The saturation field of the spin-(3/2, 1) Heisenberg chain with biquadratic exchange

Each cell n ∈ ℤ has spins aₙ and bₙ of lengths 3/2 and 1 (ħ = 1), and

H = H₀ − h Sᶻ_total, with H₀ = Σₙ [aₙ·bₙ + bₙ·aₙ₊₁ − 0.5 [(aₙ·bₙ)² + (bₙ·aₙ₊₁)²]].

Bracket h_sat, the least h at which the polarized state is a ground state.

Bounds and percentage ranges are rounded outwards (lower ends down, upper ends up). Excesses come from the printed numbers.

The polarized state has ⟨H₀⟩ = 2 × 3/2 − 2 × 0.5 × 9/4 = 0.75 per cell. A magnon (one spin lowered by a step) of momentum k costs an eigenvalue of h + T, where the Hermitian matrix T has

T_aa = −1.5, T_bb = −2.25, T_ab = 0.375√6 (1 + e^(−ik)).

With u = cos k, det(h + T) = h² − 3.75h − 1.6875u + 1.6875. This is h(h − 3.75) at k = 0 and (h − 1.5)(h − 2.25) at k = π. Over all k, the largest root in h occurs at k = 0. Below it a magnon lowers the energy, so h_sat ≥ h₁ = 3.75, where det(h + T) = −1.6875(u − 1).

N magnons that change H₀ by E prove h_sat ≥ −E/N. A site named twice is lowered twice. On Bloch sums of the magnon pairs a₁a₁, a₁b₁, b₁b₁ and b₁a₂ with momentum 0, H₀ changes by [[−4, 1.25√2, −√3, 1.25√2], [1.25√2, −4, 0.875√6, 0], [−√3, 0.875√6, −7.5, 0.875√6], [1.25√2, 0, 0.875√6, −4]], with lowest level at most −10.4592, so h_sat ≥ 5.2296, above h₁. Each row below limits the span from the first magnon to the last, in sites ordered a₁, b₁, a₂, …, which cramps the larger N.

N | greatest span | states | momentum | mean span | h_sat ≥ | above h₁?
2 | 48 | 98 | 0 | 0.3 | 5.3038 | yes
3 | 24 | 649 | 0 | 3.4 | 4.8277 | yes
4 | 12 | 884 | 0 | 6.9 | 5.2702 | yes
5 | 8 | 856 | 0 | 5.5 | 4.9569 | yes
6 | 6 | 605 | 0 | 4.9 | 4.8458 | yes

The two magnons favour b₁b₁ (54%), a₁a₁ (15%) and a₁b₁ (14%), with the rest spread over other configurations.

From above, H is the sum of the translates of

K = a₂·b₂ + b₁·a₂ − (1/2) [(a₂·b₂)² + (b₁·a₂)²] − h[aᶻ₂ + (1/2) (bᶻ₁ + bᶻ₂)],

whose polarized state lies below all its states with 1, 2, 3 and 4 magnons beyond h ≈ 3.750, 5.573, 5.073 and 4.654 respectively (no larger number needs more than the highest of these), so h_sat ≤ 5.573. Longer runs of sites, and added terms that cancel between translates, give these upper bounds:

best cluster tried of each length | equal shares | best terms added | excess over 5.3038 | time
b₁a₂b₂ | 5.573 | 5.573 | 5.1% | 0.1 s
a₁…b₂ | 7.691 | 5.369 | 1.2% | 0.2 s
b₁…b₃ | 6.920 | 5.323 | 0.36% | 0.5 s
a₁…b₃ | 6.493 | 5.30971 | 0.11% | 8 s

So 5.3038 ≤ h_sat ≤ 5.30971, which exceeds h₁ by 41.4 to 41.6%. The lower bound comes from the row with N = 2 and greatest span 48, and the upper from the row a₁…b₃, by separate certificates that are not printed.

With coupling g on (aₙ·bₙ)² + (bₙ·aₙ₊₁)², and 2, 3 and 4 magnons kept within spans of only 32, 16 and 10 sites, which can understate or hide their binding:

g | h₁ | reached at | from 2 to 4 magnons | best upper bound on b₁…b₃
−0.25 | 4.375 | k = 0 | 4.6664 (N = 2) | 4.7273
−0.75 | 3.125 | k = 0 | 6.0506 (N = 2) | 6.0562
−1 | 2.5 | k = 0 | 6.8251 (N = 2) | 6.8269
−1.5 | 1.25 | k = 0 | 8.4043 (N = 2) | 8.4045